Spin conditions in density-matrix bounds: phosphinoborane (H₂BPH₂) with B–P at 2.7 Å, (4e, 4o)

The model geometry is Cs, with these bond lengths in Å: B–P 1.86; B–H1, B–H2 1.20; P–H3, P–H4 1.41. Angles: H1–B–P 119°, H3–P–B 105°. Dihedrals: H1–B–P–H3 42°, H2–B–P–H3 −148°. From there B–P is set to 2.7 Å, the pieces moving rigidly. H is the Coulomb Hamiltonian of 4 electrons in the 4 natural orbitals of a CASSCF/cc-pVDZ solution, averaged equally over ³A′ and ¹A′, with 10 inner orbitals (7 a′, 3 a″) kept full. This finite model is defined by its integrals in double precision, and its lower bounds say nothing about the continuum.

Orbitals (Cs labels; main atomic weights):
1 (a′): on P; P 3p 55%, P 3s 27%
2 (a′): σ(B–P); P 3p 65%, B 2p 27%
3 (a′): σ*(B–P); B 2p 57%, P 3p 30%
4 (a′): on B; B 2p 76%, P 3p 9%

The determinant Φ with occupations |2110⟩ and unpaired spins up lies at −367.5771 hartree. E is H's lowest triplet eigenvalue, in millihartree (mEh) from there, and −E will be called the correlation energy. How much does each way of imposing the spin tighten the lower bound, and can the bounds order the triplet and the singlet of this H?

Energy bounds are rounded outwards (lower ones down, upper ones up). The gaps and percentages that follow come from the printed numbers, and are rounded up where marked ≤.

⟨H⟩ is linear in the one- and two-electron density matrices (the moments), so its minimum under conditions that every state obeys is a lower bound, here certified in interval arithmetic. The minimizing moments are called the optimum. With annihilators a, occupations n = a†a and their total N, ⟨B†B⟩ ≥ 0 for any linear combination B of monomials aa (D), a†a† (Q) or a†a (G). For aaa (T1) or a†aa (T2), the three-electron terms cancel in ⟨B†B + BB†⟩ ≥ 0. T2′ is ⟨B†B + CC†⟩ ≥ 0, where C is of type a†aa and B adds single annihilators to it.

Full CI (15 ³A′ functions) gives a state Ψ with the leading weights |2110⟩ 0.976, |2011⟩ 0.0072, |1120⟩ 0.0052, |1201⟩ 0.0031, |1111⟩ 0.0027, |2101⟩ 0.0026 and occupations 1.985, 0.997, 0.999, 0.019. Ψ proves E ≤ −7.134 and is numerically exact, so a lower bound's gap to that is its own slack. The lowest singlet (¹A′, led by |2200⟩ 0.923, |2020⟩ 0.039) is at most −95.418 and the lowest quintet (⁵A′, led by |1111⟩ 1.00) is at most 287.5.

With only ⟨X(N − 4)⟩ = 0, for X = 1 or a†a, every spin is admitted, so the singlet caps the bound at −95.418. ⟨X(S_z − 1)⟩ = 0 admits every S ≥ 1. ⟨S²⟩ = 2 on spin-averaged moments admits mixtures, such as 2/3 singlet and 1/3 quintet (2/3×0 + 1/3×6 = 2). Those trial states give 2/3×(−95.418) + 1/3×287.5 ≈ 32.2, which is above E, so this mixture does no harm. One can also fix ⟨S²⟩ together with any S_z of the triplet. In the top component, S_z = 1, which is Ψ's and has 3 ↑ and 1 ↓ electrons, ⟨S₋S₊⟩ = 2 − 1×2 = 0, so ⟨XS₊⟩ = 0 as well.

Lower bounds on E, with gaps over the correlation energy:
imposed | moments | DQG | DQG+T1 | DQG+T1+T2′ | seconds | ⟨S²⟩ at DQG
no spin | 86 | −95.9 (1244%) | −95.7 (1241%) | −95.5 (1239%) | 0.04/0.06/0.2 | 0.00
S², averaged | 86 | −8.662 (21%) | −8.048 (13%) | −7.237 (1.4%) | 0.04/0.05/0.1 | 2.00
S_z = 1 alone | 198 | −7.135 (≤ 0.015%) | −7.135 (≤ 0.015%) | −7.135 (≤ 0.015%) | 0.07/0.1/0.3 | 2.00
S², S_z = 0 | 198 | −8.635 (21%) | −8.005 (12%) | −7.217 (1.2%) | 0.09/0.1/0.4 | 2.00
S², S_z = 1, S₊ | 198 | −7.135 (≤ 0.015%) | −7.135 (≤ 0.015%) | −7.135 (≤ 0.015%) | 0.07/0.1/0.3 | 2.00

The top component closes 99.9% of the averaged DQG gap.

With averaged moments, the DQG optimum violates T1, for example on orbitals 1 [on P], 2 [σ(B–P)], 3 [σ*(B–P)] and 4 [on B]. Take B₁ = a₄↑a₁↓a₁↑, B₂ = a₄↓a₂↑a₁↑, B₃ = a₄↑a₂↓a₁↑ and B₄ = a₃↑a₂↓a₂↑, with {B₁†, B₄} = 0 (braces are anticommutators).
rounded mean of | averaged Ψ | DQG
{B₁†, B₁} = n₁↑n₁↓n₄↑ + (1−n₁↑)(1−n₁↓)(1−n₄↑) = 1 − n₁↑ − n₁↓ − n₄↑ + n₁↑n₁↓ + n₁↑n₄↑ + n₁↓n₄↑ | 0.0051 | 0.0052
{B₂†, B₂} = n₁↑n₂↑n₄↓ + (1−n₁↑)(1−n₂↑)(1−n₄↓) | 0.0045 | 0.0051
{B₃†, B₃} = n₁↑n₂↓n₄↑ + (1−n₁↑)(1−n₂↓)(1−n₄↑) | 0.0030 | 0.0044
{B₄†, B₄} = n₂↑n₂↓n₃↑ + (1−n₂↑)(1−n₂↓)(1−n₃↑) | 0.0045 | 0.0042
{B₁†, B₂} = [n₁↑ + (1−n₁↑)]a†₁↓a†₄↑a₄↓a₂↑ = a†₁↓a†₄↑a₄↓a₂↑ | −0.0026 | −0.0034
{B₁†, B₃} = [n₁↑n₄↑ − (1−n₁↑)(1−n₄↑)]a†₁↓a₂↓ = −(1 − n₁↑ − n₄↑)a†₁↓a₂↓ | 0.0022 | 0.0038
{B₂†, B₃} = [n₁↑ + (1−n₁↑)]a†₂↑a†₄↓a₄↑a₂↓ = a†₂↑a†₄↓a₄↑a₂↓ | −0.0005 | 0.0002
{B₂†, B₄} = −[n₂↑ + (1−n₂↑)]a†₁↑a†₄↓a₃↑a₂↓ = −a†₁↑a†₄↓a₃↑a₂↓ | −0.0018 | −0.0017
{B₃†, B₄} = [n₂↓ + (1−n₂↓)]a†₁↑a†₄↑a₃↑a₂↑ = a†₁↑a†₄↑a₃↑a₂↑ | 0.0014 | 0.0022
For B = B₁ + B₂ − B₃ + B₄, the last column gives ⟨B†B + BB†⟩ = 0.0052 + 0.0051 + 0.0044 + 0.0042 − 2×0.0034 − 2×0.0038 − 2×0.0002 − 2×0.0017 − 2×0.0022 = −0.0037, against 0.0021 in the averaged Ψ.

The singlet is bounded with averaged moments and ⟨S²⟩ = 0. With the top component's bounds and the two trial energies, that encloses its height above the triplet.
conditions | singlet ≥ | at least | at most
DQG | −95.815 | −95.815 − (−7.134) = −88.681 | −95.418 − (−7.135) = −88.283
DQG+T1 | −95.658 | −95.658 − (−7.134) = −88.524 | −95.418 − (−7.135) = −88.283
DQG+T1+T2′ | −95.419 | −95.419 − (−7.134) = −88.285 | −95.418 − (−7.135) = −88.283
DQG proves that the singlet is the lower of the two in these orbitals, and the last rung pins the splitting to a width of 0.002, or 0.0023% of the trial energies' difference.